Levels of the one-dimensional well sech²(x), from integrals of the potential

On the whole line, H = −d²/dx² − g v(x), with v = sech²(x). Write its levels as −κ², with κ₁ > κ₂ > …. Bound κ₁ for g = 0.25, 0.8, 1.9, 4, 6 and 20, using only integrals of v and its derivatives. Relative errors are in brackets.

Bounds are rounded outwards (lower ones down, upper ones up). Percentages come from the printed numbers; errors marked "under" are worst cases, rounded up.

The Faddeev–Zakharov trace identities say that Σκ = I₁ + m₀, Σκ³ = I₃ − 3m₂, Σκ⁵ = I₅ + 5m₄ and Σκ⁷ = I₇ − 7m₆. The I are the Korteweg–de Vries integrals below, and mₙ = −∫₀^∞ kⁿ ln|t(k)| dk/π, where t is the transmission amplitude. Since |t| ≤ 1, the mₙ are moments of a positive measure, and dropping them gives bounds that alternate in direction.

Here v′ = −2 tanh(x) sech²(x) and v″ = 2(3 tanh²(x) − 1) sech²(x). Over the whole line, and enclosed in interval arithmetic,
∫v = 2
∫v² = 4/3 ≈ 1.3333333
∫v³ = 16/15 ≈ 1.066667
∫v⁴ = 32/35 ≈ 0.9142857
∫v′² = 16/15 ≈ 1.06666667
∫vv′² = 64/105 ≈ 0.6095238
∫v″² = 64/21 ≈ 3.047619

I₁ = (1/4)∫gv ≈ 0.5000000g
I₃ = (3/16)∫g²v² ≈ 0.2500000g²
I₅ = (5/32)∫(g³v³ − g²v′²/2) ≈ 0.1666667g³ − 0.08333333g²
I₇ = (35/256)∫(g⁴v⁴ − 2g³vv′² + g²v″²/5) ≈ 0.1250000g⁴ − 0.1666667g³ + 0.08333333g²

For g ≤ 1.9 there is exactly one level: I₁ > 0 requires one, a wall at x = 0 removes at most one, and a validated node count finds none on either side of it. So κ₁ lies above I₁ and I₅^(1/5) (if I₅ > 0), and below I₃^(1/3) and I₇^(1/7). Cauchy–Schwarz does better: m₂² ≤ m₀m₄ raises the lower bound, and m₄² ≤ m₂m₆ lowers the upper one. Errors are measured from the middle of the node count's interval.
- g = 0.25: the four integrals are about 0.125000, 0.0156250, −0.00260417 and 0.00309245. So κ₁ is above 0.125 (40%), and below 0.250 (21%) and 0.438 (111%). Cauchy–Schwarz leaves 0.154 (26%) to 0.233 (12%), and node counting gives 0.2071 < κ₁ < 0.2072.
- g = 0.8: the four integrals are about 0.400000, 0.160000, 0.0320000 and 0.0192000. So κ₁ is above 0.400 (24%) and 0.502 (4.3%), and below 0.543 (3.5%) and 0.569 (8.4%). Cauchy–Schwarz leaves 0.512 (2.4%) to 0.5302 (1.0%), and node counting gives 0.52469 < κ₁ < 0.52470.
- g = 1.9: the four integrals are about 0.950000, 0.902500, 0.842334 and 0.786679. So κ₁ is above 0.950 (1.7%) and 0.966266 (0.0023%), and below 0.966383 (0.0098%) and 0.966305 (0.0018%). Cauchy–Schwarz leaves 0.966267 (0.0022%) to 0.9662950 (0.00074%), and node counting gives 0.9662878 < κ₁ < 0.9662879.

With any number of levels, κ₁³ ≤ I₃, κ₁⁷ ≤ I₇ and κ₁² ≥ I₅/I₃. If κ₁³ has to exceed I₃/2, then κ₁⁵ + (I₃ − κ₁³)^(5/3) ≥ I₅ is stronger.
- g = 4: the four integrals are about 2.00000, 4.00000, 9.33334 and 22.6667. So κ₁ is below 1.588 (1.7%) and 1.56181 (0.016%), and above 1.527 (2.2%) and 1.56093 (0.040%). As I₁ exceeds the best upper bound, there are at least two levels. Node counting gives 1.561552 < κ₁ < 1.561553, and numerically κ ≈ 1.5616 and 0.56155, whose cubes make up 99.6% of I₃.
- g = 6: the four integrals are about 3.00000, 9.00000, 33.0000 and 129.000. So κ₁ is below 2.081 (4.1%) and 2.0023 (0.12%), and above 1.914 (4.3%) and 1.99999900 (under 0.0001%). As I₁ exceeds the best upper bound, there are at least two levels. Node counting gives 1.999999 < κ₁ < 2.000001, and numerically κ ≈ 2.000 and 1.000, whose cubes make up all but at most 0.01% of I₃.
- g = 20: the four integrals are about 10.0000, 100.000, 1300.00 and 18700.0. So κ₁ is below 4.65 (16%) and 4.077 (1.9%), and above 3.60 (10%). As I₁ exceeds twice the best upper bound, there are at least three levels. Node counting gives 3.9999 < κ₁ < 4.0001, and numerically κ ≈ 4.000, 3.000, 2.000 and 1.000, whose cubes make up all but at most 0.01% of I₃.